A renormalized lower bound for a spin-½ chain with XZX, YY and X terms

Each site n ∈ ℤ has a spin ½, with Pauli matrices Xₙ, Yₙ, Zₙ, and

H = Σₙ [XₙZₙ₊₁Xₙ₊₂ − 0.5 YₙYₙ₊₁ + 2 Xₙ].

Bound the ground-state energy per site, e, by consistent marginals that a matrix-product tensor compresses.

Bounds are rounded outwards (lower ones down, upper ones up). Gaps come from the printed numbers.

Take the matrix-product state with A(↑) = [[−5, −3], [3, −3]] and A(↓) = [[8, −2], [2, −2]]. On the entries 11, 12, 22 of a symmetric M, its transfer map M → ΣAMAᵀ is [[89, −2, 13], [1, −14, 13], [13, −26, 13]], with leading eigenvalue 90.98. Contracting with the left and right fixed points [[0.864, −0.025], [−0.025, 0.136]] and [[0.864, 0.025], [0.025, 0.136]] (shown rounded) gives ⟨XₙZₙ₊₁Xₙ₊₂⟩ = −0.54054, ⟨YₙYₙ₊₁⟩ = 0.25743 and ⟨Xₙ⟩ = −0.83516, so e ≤ −2.3395. Bond dimension χ = 16 gives e ≤ −2.341377. The best product state found has −2.182102, which puts the correlation energy at about 0.159275. Gaps to −2.341377, in brackets below, are fractions of that.

Minimizing the energy over density matrices of a window whose left and right marginals agree gives e ≥ −2.393 on 3 sites (32%), −2.3439 on 4 (1.6%), −2.34152 on 5 (0.090%), −2.341457 on 6 (0.050%) and −2.341409 on 7 (0.020%), the last in 2 s.

Beyond six sites, keep only ω = (1⊗W⊗1)ρ(1⊗W⊗1)ᵀ, of side 4χ², where W sends the inner spins to the product of their matrices: ↑↑ → [[16, 24], [−24, 0]], ↑↓ → [[−46, 16], [18, 0]], ↓↑ → [[−46, −18], [−16, 0]], ↓↓ → [[60, −12], [12, 0]], and so on. If R and L multiply in one more spin's matrix on the right and on the left, the next length's ω′ ⪰ 0 has tr_right ω′ = (1⊗R)ω(1⊗R)ᵀ and tr_left ω′ = (L⊗1)ω(L⊗1)ᵀ. The true state meets all these conditions whatever the tensor, so each entry below is a lower bound on e. A column ends when it stalls, closes the gap or grows costly.

sites | side of ρ | the tensor above | a χ = 3 tensor with energy −2.341329 | a χ = 4 tensor with energy −2.341375
8 | 256 | −2.341383 (0.0038%), 0.2 s | −2.341381 (0.0025%), 0.6 s | −2.341379 (0.0013%), 3 s
12 | 4096 | −2.341382 (0.0031%), 0.3 s | −2.341381 (0.0025%), 1 s | not run
16 | 65536 | −2.341382 (0.0031%), 0.4 s | −2.341381 (0.0025%), 2 s | not run

Compression leaves a gap of 0.000002 at best in this table, 16 times smaller than the 0.000032 of seven full sites. A random χ = 2 tensor gives −2.341384 (0.0044%) on 12 sites. Altogether −2.341379 ≤ e ≤ −2.341377. The lower bound comes from the table's entry for 8 sites and χ = 4, and the upper from the state with χ = 16, by separate certificates that are not printed.

uncertified mean | optimum on 8 sites, χ = 4 | a trial state of large χ
XₙZₙ₊₁Xₙ₊₂ | −0.5233 | −0.5233
YₙYₙ₊₁ | 0.2587 | 0.2587
Xₙ | −0.8444 | −0.8444